Energy bounds for the spin-½ Heisenberg chain with silver-mean bonds

An infinite chain has spins Sₙ of length ½ (ħ = 1). A bond of type A adds −0.5 Sₙ·Sₙ₊₁ to H, and one of type B adds Sₙ·Sₙ₊₁. The letters are those of the infinite word that A → AAB, B → A generates. Bound the ground-state energy per site, e.

Bounds are rounded outwards (lower ones down, upper ones up). Gaps come from the printed bounds.

The word begins AABAABAAABAABAAABAABAABA. The letter counts transform by [[2, 1], [1, 0]], with leading eigenvalue 1 + √2, so A and B have frequencies √2/2 and (2 − √2)/2. Counting longer words in the substituted ones gives theirs likewise. Share each term equally among the windows of three spins that hold it. H is the sum of the windows' operators, so e is at least the mean of their lowest levels.

bonds | frequency | operator | lowest level
AA | −1 + √2 | −0.25 S₁·S₂ − 0.25 S₂·S₃ | −0.125
AB | (2 − √2)/2 | −0.25 S₁·S₂ + 0.5 S₂·S₃ | −(1 + 2√7)/16 ≈ −0.3932
BA | (2 − √2)/2 | 0.5 S₁·S₂ − 0.25 S₂·S₃ | −(1 + 2√7)/16 ≈ −0.3932

So e ≥ −0.2822.

On four spins equal shares give −0.2771. Shares may depend on the word, if they still add up along the chain. These optimized and rounded ones do better:

bonds | frequency | operator | lowest level
AAA | (−4 + 3√2)/2 | −0.5 S₂·S₃ | −0.125
AAB | (2 − √2)/2 | −0.25 S₂·S₃ + 0.25 S₃·S₄ | −√3/8 ≈ −0.2165
ABA | (2 − √2)/2 | −0.25 S₁·S₂ + 0.5 S₂·S₃ − 0.25 S₃·S₄ | −√3/4 ≈ −0.4330
BAA | (2 − √2)/2 | 0.25 S₁·S₂ − 0.25 S₂·S₃ | −√3/8 ≈ −0.2165

So e ≥ −0.2689.

On five spins equal shares give −0.2732. These optimized and rounded ones do better:

bonds | frequency | operator | lowest level
AAAB | (−4 + 3√2)/2 | −0.2 S₂·S₃ − 0.15 S₃·S₄ + 0.15 S₄·S₅ | −0.1779
AABA | (2 − √2)/2 | −0.05 S₁·S₂ − 0.2 S₂·S₃ + 0.35 S₃·S₄ − 0.15 S₄·S₅ | −0.3117
ABAA | (2 − √2)/2 | −0.15 S₁·S₂ + 0.35 S₂·S₃ − 0.2 S₃·S₄ − 0.05 S₄·S₅ | −0.3117
BAAA | (−4 + 3√2)/2 | 0.15 S₁·S₂ − 0.15 S₂·S₃ − 0.2 S₃·S₄ | −0.1779
BAAB | 3 − 2√2 | 0.15 S₁·S₂ − 0.1 S₂·S₃ − 0.1 S₃·S₄ + 0.15 S₄·S₅ | −0.2426

So e ≥ −0.2674.

From above, cut the chain into blocks in symmetrized ground states, so that cut bonds average to zero. For example, open blocks have ground energies −0.125 for A, −0.750 for B, −0.375 for AAA, −0.908 for AAB and −0.866 for ABA. Optimized cuts give e ≤ −0.234 for blocks of up to 2 spins, −0.247 for 4, −0.252 for 6, −0.2555 for 8, −0.2571 for 10, −0.2582 for 12 and −0.2584 for 14. With up to six, the main blocks are BAAAB (30% of the spins), ABAA (18%) and BAABA (15%). After 8 substitutions A and B become blocks of 1393 and 577 spins that tile the chain with the frequencies of A and B. On them, matrix-product states of bond dimension 16 have energies of at most −365.10 and −150.65, so the mean energy over the mean length gives e ≤ −0.2619.

In the optimized lower bounds below, each window may pass to the next any operator on their common spins, which can beat the shares printed above. A gap is the distance to −0.2619, as a fraction of |e| ≈ 0.2619.

spins | words | equal shares | gap | optimized | gap | time
3 | 3 | −0.2822 | 7.8% | −0.2822 | 7.8% | 0.06 s
4 | 4 | −0.2771 | 5.8% | −0.2689 | 2.7% | 0.08 s
5 | 5 | −0.2732 | 4.3% | −0.2667 | 1.8% | 0.2 s
6 | 6 | −0.272 | 3.9% | −0.2664 | 1.7% | 0.3 s
7 | 7 | −0.2699 | 3.1% | −0.2642 | 0.88% | 0.5 s
8 | 8 | −0.2689 | 2.7% | −0.2634 | 0.57% | 2 s

Hence −0.2634 ≤ e ≤ −0.2619. The lower bound comes from the optimized windows of eight spins in this table, by a separate certificate that is not printed.